A sum of squares for an interacting p-wave superconductor on a star with five arms

The c are fermion operators, and n = c†c. The number of particles is free. Enclose the lowest eigenvalue E₀ of
  (a) H = −n₁ − n₂ − n₃ − n₄ − n₅ − n₆ + 2n₁n₂ + 2n₁n₃ + 2n₁n₄ + 2n₁n₅ + 2n₁n₆ + (c₂c₁ + c₃c₁ + c₄c₁ + c₅c₁ + c₆c₁ − c†₁c₂ − c†₁c₃ − c†₁c₄ − c†₁c₅ − c†₁c₆ + h.c.)
  (b) H = −n₁n₂ − n₁n₃ − n₁n₄ − n₁n₅ − n₁n₆ + (c₂c₁ + c₃c₁ + c₄c₁ + c₅c₁ + c₆c₁ − 3c†₁c₂ − 3c†₁c₃ − 3c†₁c₄ − 3c†₁c₅ − 3c†₁c₆ + h.c.)

Bounds are rounded outwards (lower ones down, upper ones up). Unless stated otherwise, percentages come from the rounded numbers as printed.

(a) The aim is to write the energy as a constant plus squares A†A, whose means cannot be negative. H is unchanged by complex conjugation and the site permutations (2 3 4 5 6) and (2 3). Average the ground state over the group that these generate, and write ≃ between operators that then have equal means. Then H ≃ −n₁ − 5n₂ + 10c₂c₁ − 10c†₁c₂ + 10n₁n₂. Take
  A₁ = 10c₁ − 2c₂ − 2c₃ − 2c₅ − 2c₆ + 10c†₁ + 2c†₃ + 4c†₅ + 2c†₆ + 2n₁c₂ + 2n₁c₅ − 4n₁c†₅ + 5n₄c₁ − 10n₅c†₁
    A₁†A₁ = 124 − 16n₁ + 4n₂ − 112n₅ − 4n₁n₂ + 125n₁n₄ + 112n₁n₅ + (40c₃c₁ + 40c₅c₁ + 40c₆c₁ − 4c₃c₂ − 8c₅c₂ − 4c₆c₂ − 4c₅c₃ + 4c₆c₅ − 20c†₁c₂ − 40c†₁c₃ − 20c†₁c₅ − 40c†₁c₆ + 4c†₂c₃ + 4c†₂c₅ + 4c†₂c₆ − 4c†₃c₅ − 4c†₅c₆ + 4n₁c₃c₂ + 8n₁c₅c₂ + 4n₁c₆c₂ + 4n₁c₅c₃ − 4n₁c₆c₅ − 4n₁c†₂c₃ − 4n₁c†₂c₅ − 4n₁c†₂c₆ + 4n₁c†₃c₅ + 4n₁c†₅c₆ + 10n₄c₃c₁ + 20n₄c₅c₁ + 10n₄c₆c₁ − 10n₄c†₁c₂ − 10n₄c†₁c₃ − 10n₄c†₁c₅ − 10n₄c†₁c₆ − 20n₅c₃c₁ − 20n₅c₆c₁ + 20n₅c†₁c₃ + 20n₅c†₁c₆ + h.c.) ≃ 124 − 16n₁ − 108n₂ + 240c₂c₁ − 240c†₁c₂ + 8c†₂c₃ + 233n₁n₂ − 8n₁c†₂c₃
  A₂ = c†₁c†₂ + c†₁c†₃ (a Q condition, as squares of pairs c†c† are called)
    A₂†A₂ = 2 − 2n₁ − n₂ − n₃ + n₁n₂ + n₁n₃ − (c†₂c₃ − n₁c†₂c₃ + h.c.) ≃ 2 − 2n₁ − 2n₂ − 2c†₂c₃ + 2n₁n₂ + 2n₁c†₂c₃
Let W = A₁†A₁ + 4A₂†A₂, and compare it with the energy term by term:
operator | coefficient in W | in 24H
c†₁c₂ | −240 | −240
c₂c₁ | 240 | 240
n₁n₂ | 233 + 4·2 = 241 | 240
n₁ | −16 + 4·(−2) = −24 | −24
n₂ | −108 + 4·(−2) = −116 | −120
c†₂c₃ | 8 + 4·(−2) = 0 | 0
n₁c†₂c₃ | −8 + 4·2 = 0 | 0
1 | 124 + 4·2 = 132 | 0
So 24H ≃ W − 132 − 4n₂ − n₁n₂. As ⟨W⟩ ≥ 0 and products of n's have means in [0, 1] and the other terms in [−½, ½], E₀ ≥ (−132 − 4 − 1)/24 = −137/24 ≥ −5.7084.

For an upper bound, take the state (unnormalized; a ket lists its sites' occupations, and its own creation operators stand in the order of those sites):
  |111110⟩ − |111101⟩ + |111011⟩ − |110111⟩ + |101111⟩ + 7|011111⟩ on sites 1, 2, 3, 4, 5 and 6, with ⟨c†₁c₂⟩ = ⟨c†₁c₃⟩ = ⟨c†₁c₄⟩ = ⟨c†₁c₅⟩ = ⟨c†₁c₆⟩ = 7/54, ⟨c₂c₁⟩ = ⟨c₃c₁⟩ = ⟨c₄c₁⟩ = ⟨c₅c₁⟩ = ⟨c₆c₁⟩ = 0, ⟨n₁n₂⟩ = ⟨n₁n₃⟩ = ⟨n₁n₄⟩ = ⟨n₁n₅⟩ = ⟨n₁n₆⟩ = 2/27, ⟨n₁⟩ = 5/54, ⟨n₂⟩ = ⟨n₃⟩ = ⟨n₄⟩ = ⟨n₅⟩ = ⟨n₆⟩ = 53/54
This gives −10·(7/54) = −35/27 from the hopping, 0 from the pairing, 10·(2/27) = 20/27 from the interaction and −5/54 − 5·(53/54) = −5 from the site terms. So ⟨H⟩ = −50/9 ≤ −5.5555.

Hence −5.7084 ≤ E₀ ≤ −5.5555, a gap of 12% of the energy that the trial state gains by hopping and pairing (1.296). Numerically (uncertified) E₀ ≈ −5.5826, so the lower bound has 82% of the slack. Of the unrounded lower bound's slack in the ground state, in shares rounded to add up, the squares in turn hold 67%, 0%, and the leftover terms 33%.

(b) Average as before. Then H ≃ 10c₂c₁ − 30c†₁c₂ − 5n₁n₂. Take
  A₁ = c₂c₁ + c₃c₁ + c₄c₁ + c₅c₁ + c₆c₁ (a D condition, as squares of pairs cc are called)
    A₁†A₁ = n₁n₂ + n₁n₃ + n₁n₄ + n₁n₅ + n₁n₆ + (n₁c†₂c₃ + n₁c†₂c₄ + n₁c†₂c₅ + n₁c†₂c₆ + n₁c†₃c₄ + n₁c†₃c₅ + n₁c†₃c₆ + n₁c†₄c₅ + n₁c†₄c₆ + n₁c†₅c₆ + h.c.) ≃ 5n₁n₂ + 20n₁c†₂c₃
  A₂ = 9 − 9n₁ + c₂c₁ + c₃c₁ + c₄c₁ + c₅c₁ + c₆c₁ − 4c†₃c₁ − 7c†₄c₁ − 4c†₅c₁
    A₂†A₂ = 81 + n₁n₂ − 15n₁n₃ − 48n₁n₄ − 15n₁n₅ + n₁n₆ + (9c₂c₁ + 9c₃c₁ + 9c₄c₁ + 9c₅c₁ + 9c₆c₁ − 36c†₁c₃ − 63c†₁c₄ − 36c†₁c₅ − 4n₁c₃c₂ − 7n₁c₄c₂ − 4n₁c₅c₂ − 3n₁c₄c₃ + 4n₁c₆c₃ + 3n₁c₅c₄ + 7n₁c₆c₄ + 4n₁c₆c₅ + n₁c†₂c₃ + n₁c†₂c₄ + n₁c†₂c₅ + n₁c†₂c₆ − 27n₁c†₃c₄ − 15n₁c†₃c₅ + n₁c†₃c₆ − 27n₁c†₄c₅ + n₁c†₄c₆ + n₁c†₅c₆ + h.c.) ≃ 81 + 90c₂c₁ − 270c†₁c₂ − 76n₁n₂ − 124n₁c†₂c₃
Let W = 6A₁†A₁ + A₂†A₂:
operator | in W | in 9H
c†₁c₂ | −270 | −270
c₂c₁ | 90 | 90
n₁n₂ | 6·5 − 76 = −46 | −45
n₁c†₂c₃ | 6·20 − 124 = −4 | 0
1 | 81 | 0
So 9H ≃ W − 81 + n₁n₂ + 4n₁c†₂c₃. Thus E₀ ≥ (−81 − 2)/9 = −83/9 ≥ −9.2223.

For an upper bound, take the state:
  3|111110⟩ − 3|111101⟩ + 3|111011⟩ − 3|110111⟩ + 3|101111⟩ + 5|011111⟩ on sites 1, 2, 3, 4, 5 and 6, with ⟨c†₁c₂⟩ = ⟨c†₁c₃⟩ = ⟨c†₁c₄⟩ = ⟨c†₁c₅⟩ = ⟨c†₁c₆⟩ = 3/14, ⟨c₂c₁⟩ = ⟨c₃c₁⟩ = ⟨c₄c₁⟩ = ⟨c₅c₁⟩ = ⟨c₆c₁⟩ = 0, ⟨n₁n₂⟩ = ⟨n₁n₃⟩ = ⟨n₁n₄⟩ = ⟨n₁n₅⟩ = ⟨n₁n₆⟩ = 18/35
This gives −30·(3/14) = −45/7 from the hopping, 0 from the pairing and −5·(18/35) = −18/7 from the interaction. So ⟨H⟩ = −9.

Hence −9.2223 ≤ E₀ ≤ −9, a gap of 3.5% of the energy that the trial state gains by hopping and pairing (6.429). Numerically E₀ ≈ −9.0000, so the lower bound has all of the slack. The squares hold 0%, 0%, and the leftover terms 100%.